Size consistency of a 2-RDM bound: 4 electrons in 4 orbitals of formic anhydride with its C4–O5 bond stretched to 2.40 Å, far from one N–H σ bond and one lone pair of guanidine with its C–N4–H9 angle at 125°

A. Formic anhydride (C₂H₂O₃, SMILES O=COC=O, with its heavy atoms numbered from the left), with its C4–O5 bond stretched from 1.18 to 2.40 Å. Bond lengths in Å: O3–C4 1.36. We keep 4 electrons in 4 atom-centred combinations of RHF/6-31G orbitals, and freeze the other 34. They are 1 = sp(O3→C4), 2 = sp(C4→O3), 3 = sp(C4), 4 = p(C4).

B. Guanidine (CH₅N₃, SMILES NC(N)=N, with its heavy atoms numbered from the left), with its C–N4–H9 angle set to 125°. Bond lengths in Å: N4–H9 1.01. We keep 4 electrons in 3 localized RHF/cc-pVDZ orbitals, and freeze the other 28. Filled in the mean field: 5 = σ(N4–H9), 6 = sp(N4). Empty: 7 = σ*(N4–H9).

H = Σ h_pq E_pq + ½ Σ (pq|rs)(E_pq E_rs − δ_qr E_ps), where E_pq = a_p†a_q + b_p†b_q, and a and b annihilate up and down electrons. Our bounds are for this finite model, defined by these rounded integrals, with h_pq = h_qp, (pq|rs) = (qp|rs) = (rs|pq) and all others zero. All energies are in millihartree.
h11 = −2342, h22 = −2051, h33 = −1961, h44 = −1837, h55 = −2518, h66 = −2181, h77 = −1502, h12 = −565, h13 = −65, h23 = −156, h56 = −193, h57 = −301, h67 = −58
(11|11) = 1075, (11|22) = 540, (11|33) = 343, (11|44) = 442, (22|22) = 749, (22|33) = 538, (22|44) = 581, (33|33) = 639, (33|44) = 519, (44|44) = 580, (55|55) = 760, (55|66) = 510, (55|77) = 678, (66|66) = 718, (66|77) = 494, (77|77) = 668
(12|12) = 16, (13|13) = 5, (14|14) = 8, (23|23) = 53, (24|24) = 45, (34|34) = 70, (56|56) = 32, (57|57) = 167, (67|67) = 30
(11|12) = 11, (11|13) = −44, (11|23) = 48, (22|12) = 29, (22|13) = 4, (22|23) = 40, (33|12) = −3, (33|13) = 19, (33|23) = −5, (44|12) = 3, (44|13) = 6, (44|23) = 14, (55|56) = 23, (55|57) = 56, (55|67) = 36, (66|56) = 35, (66|57) = 135, (66|67) = 1, (77|56) = 17, (77|57) = 22, (77|67) = 30
(12|23) = 11, (13|23) = −8, (14|24) = −3, (24|34) = 26, (56|57) = 14, (56|67) = 24, (57|67) = −6

A and B are so far apart that they don't interact, but we treat them as one system, with one electron removed, so N = 7. Does the error of a lower bound add over the two, and how cheaply can we bound the energy E of the lowest doublet to within 1, using no density matrix that covers a whole molecule? The variational 2-RDM (two-electron reduced density matrix) lower bound, or bootstrap, is a semidefinite program. Its unknowns are the one- and two-body moments (expectation values), and it minimizes ⟨H⟩ under conditions that the true state meets. The moments that it finds, the minimizer, need not be those of any state. They can be taken real, and averaged over spin rotations, the changes of orbitals' signs that leave H unchanged and a common phase of A's orbitals. For an open shell, averaging over rotations makes the program smaller but the bound weaker. We start with the sum rules ⟨N⟩ = 7, ⟨E_pq N⟩ = 7⟨E_pq⟩ and ⟨S²⟩ = ¾, and with ⟨O†O⟩ ≥ 0 for every O that removes two electrons (the P condition), adds two (Q) or moves one (G). At each step we try further conditions, going on to larger ones, up to a limit, if none gains much. We shortlist them by their results, and from that list keep the cheapest that meets the target, or else the cheapest that gains at least three quarters as much as the best.

For orbital 1, say, α1 = a1†a1, β1 = b1†b1, α1′ = 1 − α1, n1 = E11, m1 = 2 − n1, q1 = n1 − 1, and z1, s1 and d1 project on zero, single and double occupation. A configuration lists the number of electrons in each orbital. The upper bound comes from a trial state, here the lowest doublet eigenvector, at −11974.42. Its main configurations, with their weights rounded down, are 1120210 43.9%, 2020210 33.9%, 0220210 7.2%, 1120120 5.6%, 2020120 4.3%, 0220120 0.92%. Numbers are computed in floating point unless they are called proved. Proved bounds are rounded outwards. Unproved energies and gains can be off by 1 in their last digit, as we round them so that they add up. Working uses the printed numbers, an expectation value given without working uses the unrounded moments, and a 0 may be a small number rounded.

The best way to share the electrons is A with 4 electrons and spin 0, at −6421.11, and B with 3 electrons and spin ½, at −5553.31. On each alone, P, Q and G leave gaps of 0.84 and 0.16, which add up to 1.00. H has no terms that link A and B, so equally good minimizers can differ in the moments that do, and a difference or violation there may cost no energy.

Step 1. P, Q and G give −11994.63, which leaves a gap of 20.21. We show a few of the moments, rounded, in units of 10⁻³. We mostly pick ones that differ a lot from the trial state's, or that a test below depends on.
moment | meaning | trial state | minimizer
m3 | holes in sp(C4) of A | 36 | 307
q6 | excess electrons in sp(N4) of B | 110 | 294
s6 | sp(N4) of B singly occupied | 888 | 704
m3n4 | holes in sp(C4) of A times electrons in p(C4) of A | 67 | 186
m5n7 | holes in σ(N4–H9) of B times electrons in σ*(N4–H9) of B | 34 | 75
q6n7 | excess electrons in sp(N4) of B times electrons in σ*(N4–H9) of B | 0 | −39
E75² | a pair from σ(N4–H9) of B to σ*(N4–H9) of B | −117 | −222
Against the trial state, the minimizer changes the terms of H that move no electrons by −20.9. Among the others, it saves most on moving a pair from σ(N4–H9) of B to σ*(N4–H9) of B (−17.6), then an electron from sp(C4) of A to sp(C4→O3) of A (−7.6), then an electron from sp(C4) of A to sp(O3→C4) of A (−7.0).

From the trial state to the minimizer, A's mean number of electrons goes 4.0000 → 3.7768, its variance 0.0000 → 0.0421 and its squared spin 0.0000 → 0.2459. A's energy changes by +82.36, and B's by −102.57.

At each step we separately build a bound on each molecule's own energy, and may reserve a numbered test for one of them, even if other kinds of test promise more. To find the other numbered tests, we scan thousands of simple inequalities at the minimizer, and pick a few that it breaks, favouring short ones with a large estimated gain.

(1) X = q6 + n7 − m5, the electrons in molecule B less 3, takes integer values, so X² ≥ X.
⟨X⟩ = ⟨q6 + n7 − m5⟩ = 294 + 61 − 131 = 224
⟨X²⟩ = ⟨1 + m5 + n7 + 2 z5 − s6 + 2 d7 − 2 m5q6 − 2 m5n7 + 2 q6n7⟩ = 1000 + 131 + 61 + 2(14) − 704 + 2(22) − 2(121) − 2(75) + 2(−39) = 90
⟨½X(X − 1)⟩ = ½(90) − ½(224) = −67, which is impossible. The trial state gives 0.

Erdahl's T1 condition is ⟨O†O + OO†⟩ ≥ 0 for any sum O of products of three annihilators. The three-body terms cancel.
(2) This tests the spins and occupations of molecule B with the T1 operators u = a5a6b7 and v = b5a6a7, writing (u,v) for ⟨u†v + vu†⟩.
(u,u) = ⟨α5α6β7 + α5′α6′β7′⟩ = ⟨α5′ − α5′α6 − α5′β7 + α6β7⟩ = 66 − 64 − 16 + 5 = −9, which is already impossible
(v,v) = ⟨β5α6α7 + β5′α6′α7′⟩ = ⟨β5′ − β5′α6 − β5′α7 + α6α7⟩ = 66 − 62 − 16 + 6 = −6, which is already impossible
(u,v) = ⟨−a5†b7†b5a7⟩ = −5
For O = u + v, (O,O) = −9 + (−6) + 2(−5) = −25, which is impossible. The trial state gives 0.4.

(3) Let F be the part of H on molecule A.
Diagonalizing it for each number of electrons and spin that can occur there, and rounding down to eighths, shows that F is at least: (0, 0) 0, (1, ½) −2805.75, (2, 0) −4834.25, (2, 1) −4352.375, (3, ½) −5922.5, (3, 3/2) −5273.875, (4, 0) −6421.125, (4, 1) −6329.5, (4, 2) −5425, (5, ½) −6319.5, (5, 3/2) −5786, (6, 0) −5654.625, (6, 1) −5295.75, (7, ½) −4092.125, (8, 0) −1881.
With X = n1 + n2 + n3 + n4 − 4, it follows that F ≥ L = −6421.5 − 499 X. This is a subsystem constraint.
As plain numbers, the minimizer has ⟨F⟩ = −6338.75 and ⟨X⟩ = −0.2232, so ⟨F − L⟩ = −6338.75 + 6421.5 + 499(−0.2232) ≈ −28.63, which is impossible. The trial state gives 0.39.

T2 is like T1, but for products of a creator followed by two annihilators. T2′ extends T2 by letting each of its two squares add its own single annihilators, on any of the same orbitals, to O. Braces limit O to some orbitals. Three sets in braces give the orbitals for each of O's three factors. Doublet or quartet limits O to that spin. We can ask that a few orbitals have a positive reduced density matrix, with only the electron numbers and spins that the other orbitals can complete. Its higher moments are new unknowns, shared with any other condition on those orbitals. A triangle inequality says that the probabilities of an occupation pattern on three spin orbitals and of its opposite have a nonnegative sum.
A condition's cost is its number of Lagrange multipliers: one for an equation or inequality, and r(r + 1)/2 for each spin block with r rows, which makes 3724 for P, Q and G. Its least eigenvalue is that of its matrix at the current minimizer, in the moments' units, with a row for each distinct product of operators. Its gain is the rise in the bound when we add it and solve again. A density matrix has a row for each allowed state. Higher moments are chosen to make the least eigenvalue as large as possible, even where kept conditions share them.
We usually include T1 or T2 on one whole molecule, drawn at random. To search for good orbitals for another condition, we estimate the gains of many choices, solve with up to three of the most promising, and list the best. Other candidates may just take the orbitals of a numbered test. In all we solve with 15 conditions, and list 11.
condition | cost | least eigenvalue | gain
(1) alone | 1 | – | 17.81
(3) alone | 1 | – | 18.37
(2) with any coefficients | 3 | −13 | 11.75
T1 on {5}{6}{7} | 4 | −13 | 12.68
T2 on {1,3}†{5,7}{6,7} | 126 | −15 | 2.48
doublet T1 on {3,5,7}{3,5,7}{4,5,6} | 300 | −29 | 13.05
T1 on {3,5,7}{3,5,7}{4,5,6} | 328 | −29 | 17.30
T2 on {5,6,7} | 423 | −2.6 | 0.31
all triangle inequalities | 728 | −29 | 14.81
density matrix of {1,2,3,6} | 943 | −0.16 | 4.00
T2′ on {1,2,3}†{1,4}{2,3,4} | 981 | −6.1 | 2.36
We keep (3) alone, and the gap falls to 1.84.

Step 2. The unit is now 10⁻⁴.
moment | meaning | trial state | minimizer
m3 | holes in sp(C4) of A | 356 | 1320
n4 | electrons in p(C4) of A | 338 | 901
q6 | excess electrons in sp(N4) of B | 1104 | 1494
q6n7 | excess electrons in sp(N4) of B times electrons in σ*(N4–H9) of B | −5 | −76
E43² | a pair from sp(C4) of A to p(C4) of A | −2570 | −3027

A's mean number of electrons goes 4.0000 → 3.9577, its variance 0.0000 → 0.0127 and its squared spin 0.0000 → 0.0879. A's energy changes by +20.73, and B's by −22.57.

(4) X = q6 + 2 n7 − m5 takes integer values, so X² ≥ X.
⟨X⟩ = ⟨q6 + 2 n7 − m5⟩ = 1494 + 2(295) − 1365 = 719
⟨X²⟩ = ⟨1 + m5 + 4 n7 + 2 z5 − s6 + 8 d7 − 2 m5q6 − 4 m5n7 + 4 q6n7⟩ = 10000 + 1365 + 4(295) + 2(51) − 8489 + 8(68) − 2(1174) − 4(382) + 4(−76) = 522
⟨½X(X − 1)⟩ = ½(522) − ½(719) = −98.5, which is impossible. The trial state gives 40. Mixing in 98.5/138.5 ≈ 71% of the trial state would repair it, so alone it can close at most that much of the gap.

(5) X = α6 + α7 − α5′ takes integer values, so X(X − 1) ≥ 0.
⟨½X(X − 1)⟩ = ⟨α5′ − α5′α6 − α5′α7 + α6α7⟩ = 683 − 649 − 135 + 61 = −40, which is impossible. The trial state gives 0.

We solve with 14 conditions, and list 11.
condition | cost | least eigenvalue | gain
(4) alone | 1 | – | 0.14
(5) alone | 1 | – | 0.39
T1 on {5}{5,7}{6,7} | 16 | −42 | 1.13
(5) for every choice of orbitals | 35 | – | 0.39
T1 on {5,6,7} | 37 | −54 | 1.36
T2′ on {1,2} | 81 | 0.51 | 0.00
(4) for every choice of orbitals | 105 | – | 0.14
quartet T2 on {5,6,7}†{1,6,7}{5,6,7} | 171 | −15 | 0.41
T2 on {5,6,7}†{5,7}{5,6,7} | 345 | −15 | 0.44
T2′ on {5,6,7} | 606 | −26 | 1.26
all triangle inequalities | 728 | −56 | 0.64
We keep T1 on {5}{5,7}{6,7}, and the gap falls to 0.71.

In place of our additions, the density matrices of {1,2,3,4} and {5,6,7} would treat each molecule exactly, cost 1048 and leave 0.00. Since H conserves A's number of electrons, we could also fix it with further sum rules, and take the least of the bounds for all possible numbers. For those nearest the trial state's, P, Q and G alone then give −11882.78 for 3, −11975.57 for 4 and −10864.82 for 5.

Our two additions cost 17, and meet the target. Leaving out each addition in turn would lose 2.65 and 1.13. For comparison, P, Q and G would leave 0.51 with all of T1 at a cost of 6958, or 10.45 with all of T2′ at a cost of 74781.

For the member of the multiplet with Sz = S, which S₊ annihilates, instead of the average over rotations, P, Q and G alone would cost 10675 and leave an energy gap of 7.12.

For the conditions that we kept, the Lagrange multipliers write H as a constant plus terms with nonnegative expectation values (a sum-of-squares certificate, too long to print). Rounding them and the trial state, checking in exact arithmetic and rounding the result outwards proves −11975.13 ≤ E ≤ −11974.41.
Evaluating the certificate in the trial state shows where the remaining gap is, rounded so as to add up: 0.01 in P, 0.01 in Q, 0.30 in G and 0.39 in (3). The other condition has under 0.01.